Three proposed lower bounds for Er⁸⁺

In atomic units and in the continuum, 60 electrons around a fixed charge 68 have H = Σ (pᵢ²/2 − 68/rᵢ) + Σ 1/rᵢⱼ, with 1770 pairs. E is the lowest energy.
Test these claims.
(a) The shells up to n hold about 2n³/3 electrons and each full one binds by 68², so E ≥ −68²·90^(1/3).
(b) 1/rᵢⱼ ≥ 1/(rᵢ + rⱼ) ≥ (1/rᵢ + 1/rⱼ)/4 reduces the nuclear charge by 59/4, and filling shells gives E ≥ −53.25²·(2 + 8/4 + 18/9 + 32/16)/2.
(c) The shells hold 2, 8, 18, 32. Each electron is screened by those in lower shells and by half of the others in its own, so E ≥ −2·67.5²/2 − 8·62.5²/8 − 18·49.5²/18 − 32·24.5²/32.

Final and intermediate bounds are rounded outwards (lower ones down, upper ones up) unless marked otherwise. Gaps come from the printed bounds.

1. A trial state. For this bound, take the filling 1s² 2p⁶ 2s² 3d¹⁰ 3s² 3p⁶ 4f¹⁴ 4s² 4p⁶ 4d¹⁰, which needn't be the atom's own. Average over determinants and drop exchange. By Newton's theorem each pair repels by at most ⟨1/r⟩ of its later member, so each subshell sees a point charge Z* and can be hydrogenic. Within a nodeless one there is a further factor 1 − C(4n, 2n)/16ⁿ, at most 5/8 for 1s, 0.73 for 2p, 0.78 for 3d and 0.81 for 4f. Some combination of hydrogenic 3d and 4d is orthogonal to the 3d already chosen, and serves as 4d with energy at most −Z*²/32; likewise for 2s, 3s, 3p, 4s and 4p.
1s²: Z* = 68 − 5/16 = 67.6875, energy −2·67.6875²/2 ≤ −4581
2p⁶: Z* = 68 − 2 − 2.5·0.73 = 64.175, energy −6·64.175²/8 ≤ −3088
2s²: Z* = 68 − 8 − 0.5 = 59.5, energy −2·59.5²/8 ≤ −885
3d¹⁰: Z* = 68 − 10 − 4.5·0.78 = 54.49, energy −10·54.49²/18 ≤ −1649
3s²: Z* = 68 − 20 − 0.5 = 47.5, energy −2·47.5²/18 ≤ −250
3p⁶: Z* = 68 − 22 − 2.5 = 43.5, energy −6·43.5²/18 ≤ −630
4f¹⁴: Z* = 68 − 28 − 6.5·0.81 = 34.735, energy −14·34.735²/32 ≤ −527
4s²: Z* = 68 − 42 − 0.5 = 25.5, energy −2·25.5²/32 ≤ −40
4p⁶: Z* = 68 − 44 − 2.5 = 21.5, energy −6·21.5²/32 ≤ −86
4d¹⁰: Z* = 68 − 50 − 4.5 = 13.5, energy −10·13.5²/32 ≤ −56
The sum is −11792, and rounding up, E ≤ −11790.

2. A bound that holds. Without repulsion the levels −2312/n² fill as 2, 8, 18, 32, so E ≥ −2312·(2 + 8/4 + 18/9 + 32/16) ≥ −18500.

3. The claims.
(a) comes to −20730 (rounded down), and is sound. The shells up to n hold n(n + 1)(2n + 1)/3, which is more, so the estimate errs on the safe side: exact filling gives −2312·(2 + 8/4 + 18/9 + 32/16) ≥ −18500.
(b) comes to −11350 (rounded down), and is false: the trial state lies at least 440 below it. The second inequality is reversed: at the radii 1/68 and 16/68 its sides are 4.00 and 18.1.
(c) comes to −11520 (rounded down), and is false: the trial state lies at least 270 below it. Newton's theorem makes that the most screening, not the least, so the number is an upper bound.

Result: −18500 ≤ E ≤ −11790. Relative to the trial state's total binding, 11790, the gaps are 56.9% (no repulsion) and 75.8% (claim (a)).